Exact dimer ground states of a spin-(5/2, 5/2, ½) chain with one dimer and a lone spin per cell

Each cell n ∈ ℤ has spins aₙ, bₙ and cₙ of lengths 5/2, 5/2 and ½ (ħ = 1), in that order. With Tₙ = aₙ + bₙ,

H = D + λV, D = Σₙ 0.5 Tₙ², V = Σₙ [aₙ·Tₙ₊₁ + bₙ·Tₙ₊₁ + cₙ·Tₙ₊₁].

Singlets on these dimers have energy 0. Bracket the range −λ₋ ≤ λ ≤ λ₊ in which no state is lower.

Bounds are rounded outwards (lower ones down, upper ones up), but values after ≈ are rounded to the nearest. Percentages come from the printed bounds.

If C is a spin, or a sum of spins, outside a dimer of total spin T, and has length at most ℓ, then −r T²/2 ≤ C·T ≤ ℓ T²/2, with r = 1 for ℓ = ½ and ℓ + 1 otherwise, the triplet being the worst case. H ≥ 0 as long as each dimer's term in D pays for its terms in λV.

For λ > 0, the terms of V, grouped by dimer, obey (aₙ₋₁ + bₙ₋₁ + cₙ₋₁)·Tₙ ≥ −(13/2) Tₙ²/2, so λ₊ ≥ 2/13.

Any state with ⟨λV⟩ < 0 wins once |λ| > ⟨D⟩/|⟨V⟩|. Trial states that gained little or nothing are left out. As a product state that repeats every two cells, point a₁, b₁, c₁ up and a₂, b₂, c₂ down. Per cell this has ⟨D⟩ = 15 and ⟨V⟩ = −55/2, so λ₊ ≤ 6/11 ≈ 0.5455. Matrix-product states of bond dimension χ give λ₊ ≤ 14.9691/29.1634 ≤ 0.5133 (χ = 4), 14.9933/29.4079 ≤ 0.5099 (χ = 8) and 14.9994/29.4571 ≤ 0.5092 (χ = 16). Sharing each term among its copies in a cluster, equally or optimally, gives these lower bounds on λ₊:

best cluster tried of each length | equal shares | optimized | short of 0.5092 by | time
each of a₁…b₂, a₁…c₂ and c₁…c₃ | 0.3999 | 0.3999 | 21% | 0.1 s, 0.2 s and 1 s

So 0.3999 ≤ λ₊ ≤ 0.5092. The lower bound comes from the row a₁…b₂, and the upper from the state with χ = 16, by separate certificates that are not printed.

For λ < 0, the terms of −V, grouped by dimer, obey −(aₙ₋₁ + bₙ₋₁ + cₙ₋₁)·Tₙ ≥ −(11/2) Tₙ²/2, so λ₋ ≥ 2/11.

As a product state that repeats every cell, point a₁, b₁, c₁ up. Per cell this has ⟨D⟩ = 15 and ⟨V⟩ = 55/2, so λ₋ ≤ 6/11 ≈ 0.5455. Clusters give these lower bounds on λ₋:

best cluster tried of each length | equal shares | optimized | short of 6/11 by | time
a₁…b₂ | 0.5454 | 0.5454 | 0.010% | 0.1 s

So 0.5454 ≤ λ₋ ≤ 6/11. The lower bound comes from the row a₁…b₂, by a separate certificate that is not printed.